A quadrilateral in the magnetic field B = 8

The vertices are (0, 0), (2, 0), (1, 2) and (0, 1). Bound the lowest eigenvalue λ₁ of the continuum (−i∇ − A)², with curl A = B and hard walls.

Bounds, including that on |A|, are rounded outwards (lower ones down, upper ones up). Percentages come from the printed bounds.

The flux is 8×2.5/2π = 3.18 quanta. Take A = B(−0.4y + 0.2, 0.6x − 0.6).

corner | A/B | squared
(0, 0) | (0.2, −0.6) | 0.4
(2, 0) | (0.2, 0.6) | 0.4
(1, 2) | (−0.6, 0) | 0.36
(0, 1) | (−0.2, −0.6) | 0.4

So |A| ≤ 0.633B, and by the triangle inequality no √λₙ moves faster than 0.633 per unit of B. If the bound so carried for level n exceeds Ritz value n − 1, Lehmann–Goerisch restores tight lower bounds below n. Each step thus spends at least one level. At B = 0, where Lehmann–Goerisch starts the chain from Liu's bound on a higher level, 8.3650 ≤ λ₁ ≤ 8.3652. Each row carries one bound to the next field, checks it against the Ritz value below it, and encloses λ₁ there.

at the old B | new B | carried bound | Ritz | λ₁
λ₂₄ ≥ 148.2 | 0.05 | (√148.2 − 0.03165)² ≥ 147.4 | λ₂₃ ≤ 142.4 | 8.365 to 8.366
λ₂₂ ≥ 140.1 | 0.2 | (√140.1 − 0.09495)² ≥ 137.8 | λ₂₁ ≤ 132.1 | 8.366 to 8.367
λ₂₁ ≥ 130.8 | 0.65 | (√130.8 − 0.28485)² ≥ 124.3 | λ₂₀ ≤ 122.5 | 8.380 to 8.382
λ₂₀ ≥ 121.6 | 0.7 | (√121.6 − 0.03165)² ≥ 120.9 | λ₁₉ ≤ 119.4 | 8.383 to 8.384
λ₁₈ ≥ 117.1 | 1.2 | (√117.1 − 0.3165)² ≥ 110.3 | λ₁₇ ≤ 109.3 | 8.419 to 8.420
λ₁₆ ≥ 106.8 | 1.9 | (√106.8 − 0.4431)² ≥ 97.83 | λ₁₅ ≤ 96.78 | 8.500 to 8.501
λ₁₅ ≥ 96.26 | 2.25 | (√96.26 − 0.22155)² ≥ 91.96 | λ₁₄ ≤ 91.20 | 8.554 to 8.556
λ₁₄ ≥ 90.64 | 2.75 | (√90.64 − 0.3165)² ≥ 84.71 | λ₁₃ ≤ 83.93 | 8.648 to 8.649
λ₁₃ ≥ 83.51 | 3 | (√83.51 − 0.15825)² ≥ 80.64 | λ₁₂ ≤ 80.10 | 8.701 to 8.702
λ₁₂ ≥ 79.69 | 3.25 | (√79.69 − 0.15825)² ≥ 76.88 | λ₁₁ ≤ 76.22 | 8.759 to 8.760
λ₁₁ ≥ 75.84 | 3.75 | (√75.84 − 0.3165)² ≥ 70.42 | λ₁₀ ≤ 69.80 | 8.889 to 8.890
λ₁₀ ≥ 69.61 | 4.5 | (√69.61 − 0.47475)² ≥ 61.91 | λ₉ ≤ 61.23 | 9.116 to 9.118
λ₉ ≥ 61.10 | 5.1 | (√61.10 − 0.3798)² ≥ 55.30 | λ₈ ≤ 54.88 | 9.327 to 9.328
λ₈ ≥ 54.75 | 5.55 | (√54.75 − 0.28485)² ≥ 50.61 | λ₇ ≤ 50.32 | 9.500 to 9.501
λ₇ ≥ 50.11 | 6 | (√50.11 − 0.28485)² ≥ 46.15 | λ₆ ≤ 45.78 | 9.687 to 9.688
λ₆ ≥ 45.71 | 7.3 | (√45.71 − 0.8229)² ≥ 35.26 | λ₅ ≤ 34.94 | 10.30 to 10.31
λ₅ ≥ 34.91 | 7.5 | (√34.91 − 0.1266)² ≥ 33.43 | λ₄ ≤ 33.00 | 10.40 to 10.41
λ₄ ≥ 32.95 | 8 | (√32.95 − 0.3165)² ≥ 29.41 | λ₃ ≤ 24.19 | 10.6734 to 10.6735

After 18 steps with 541 quintic functions (6.7 s), 10.6734 ≤ λ₁ ≤ 10.6735, a width of 0.0043% of the magnetic shift, which is about 10.6735 − 8.3650 = 2.3085. Also 16.50 ≤ λ₂ ≤ 16.51 and 24.17 ≤ λ₃ ≤ 24.19. The Landau bound λ₁ ≥ B reaches 75% of λ₁, and the diamagnetic bound, which is the field-free 8.3650, reaches 78%. Uncertified, the field-free state has the position covariance C ≈ [0.0793, −0.0026; −0.0026, 0.0800], so its shift B² det C/tr C ≈ 2.55 in the best linear gauge is 1.10 times the true one.